Ranking 4 shapes of H₆⁵⁺

Shape I: Sites 1–6 are fixed in the xy plane at (0,2), (2,2), (3,1), (3,3), (4,0) and (4,4), with x in units of 1.1 and y in units of 1.1√3.
Shape II: Sites 1–6 are fixed in the xy plane at (0,1), (1,2), (2,1), (3,0), (3,2) and (5,2), with x in units of 1.1 and y in units of 1.1√3.
Shape III: Sites 1–6 are fixed in the xy plane at (0,2), (1,1), (2,0), (4,0), (6,0) and (7,1), with x in units of 1.1 and y in units of 1.1√3.
Shape IV: Sites 1–6 are fixed in the xy plane at (0,1), (0,3), (1,0), (1,2), (3,2) and (5,2), with x in units of 1.1 and y in units of 1.1√3.
Each site holds a proton. An electron in ℝ³ has H = −½Δ − Σ Zᵢ/rᵢ in atomic units, Zᵢ being the 6 charges and rᵢ its distances to them. How do I, II, III and IV rank by the ground energy E, and by E + U with the nuclear repulsion U?

Bounds are rounded outwards (lower ones down, upper ones up). Differences and the percentage come from the printed bounds.

First, each one's point group, its repulsion, and the upper bound from an atomic orbital exp(−Zᵢrᵢ) on the best site:
I (C₂v): U = 5/2.2 + 3/√14.52 + 2/4.4 + 4/√33.88 + 1/√58.08 is in [4.332992, 4.332993]. Site 2 feels the potential 3/2.2 + 2/4.4 ≈ 1.82, and gives E ≤ −2.26.
II (Cs): U = 7/2.2 + 4/√14.52 + 3/4.4 + 1/√33.88 is in [5.085166, 5.085167]. Site 3 feels the potential 4/2.2 + 1/3.81 ≈ 2.08, and gives E ≤ −2.50.
III (Cs): U = 5/2.2 + 2/√14.52 + 2/4.4 + 3/√33.88 + 1/6.6 + 1/√58.08 + 1/√62.92 is in [4.176342, 4.176343]. Site 4 feels the potential 2/2.2 + 2/3.81 + 1/5.82 ≈ 1.61, and gives E ≤ −2.06.
IV (Cs): U = 5/2.2 + 4/√14.52 + 2/4.4 + 4/√33.88 is in [4.464208, 4.464209]. Site 4 feels the potential 3/2.2 + 1/3.81 + 1/4.4 ≈ 1.85, and gives E ≤ −2.29.

By Lieb's monotonicity theorem, E can't fall if none of the 15 distances shrinks.
E(II) ≤ E(III): sending II's sites 1–6 to III's 4, 3, 5, 6, 2, 1 stretches R₂₃ from 2.2 to 4.4, R₂₄ from 4.4 to 5.82, R₃₅ from 2.2 to 5.82, R₃₆ from 3.81 to 7.62, R₄₅ from 3.81 to 6.6 and R₄₆ from 4.4 to 7.93.
E(II) ≤ E(IV): sending II's sites 1–6 to IV's 1, 3, 4, 2, 5, 6 stretches R₂₃ from 2.2 to 3.81, R₂₄ from 4.4 to 5.82, R₂₅ from 2.2 to 4.4, R₂₆ from 4.4 to 5.82, R₃₆ from 3.81 to 4.4 and R₄₆ from 4.4 to 5.82.
E(IV) ≤ E(I): sending IV's sites 1–6 to I's 3, 1, 5, 2, 4, 6 stretches R₃₄ from 3.81 to 4.4, R₃₅ from 4.4 to 5.82 and R₃₆ from 5.82 to 7.62.

Write E = −k²/2. Relative to −½Δ + k²/2, each k/rᵢ has the eigenvalue 1/n on the nth shell of Sturmians (hydrogen orbitals with exponent k) about its site. Raising these to 1/(N+1) past shell N can only strengthen the attraction, and dropping them only weaken it, so finite matrices enclose E (Birman–Schwinger). The table has these enclosures, and how many of the 6 pairs they order.
N | I | II | III | IV | by E | by E+U | time
2 | [−3.64, −1.32] | [−3.68, −1.59] | [−3.63, −1.25] | [−3.64, −1.35] | 0 | 0 | 70 ms
4 | [−2.54, −1.96] | [−2.77, −2.36] | [−2.46, −1.77] | [−2.55, −2.02] | 0 | 0 | 0.1 s
6 | [−2.39, −2.22] | [−2.690, −2.613] | [−2.26, −2.03] | [−2.43, −2.30] | 4 | 3 | 0.3 s
8 | [−2.365, −2.321] | [−2.677, −2.652] | [−2.220, −2.151] | [−2.406, −2.369] | 6 | 5 | 1.3 s
10 | [−2.358, −2.336] | [−2.673, −2.660] | [−2.209, −2.179] | [−2.400, −2.382] | 6 | 5 | 4.1 s

N = 10 leaves open I/III in E + U. The ground state is invariant under its point group, and the same shells give a floor ρ under the second invariant level. So an invariant Gaussian trial function with variance σ² has Temple's E ≥ ⟨H⟩ − σ²/(ρ − ⟨H⟩).
I: 284 functions (11 s) give E ≤ ⟨H⟩ ≤ −2.3500333 and σ² ≤ 3.33×10⁻⁵; with ρ = −1.94, E(I) ≥ −2.3500333 − 3.33×10⁻⁵/0.4100333 ≥ −2.350115.
III: 492 functions (17 s) give E ≤ ⟨H⟩ ≤ −2.198676 and σ² ≤ 3.56×10⁻⁵; with ρ = −2.05, E(III) ≥ −2.198676 − 3.56×10⁻⁵/0.148676 ≥ −2.19892.

With the best bounds above, the differences in E are IV − II in [0.260, 0.291], I − IV in [0.031, 0.050] and III − I in [0.15111, 0.15144]. So II < IV < I < III. The widest enclosure is 3.9% of the least difference between II and III, 0.46108. The differences in E + U are I − III in [0.00521, 0.00554], IV − I in [0.081, 0.100] and II − IV in [0.329, 0.361]. So III < I < IV < II.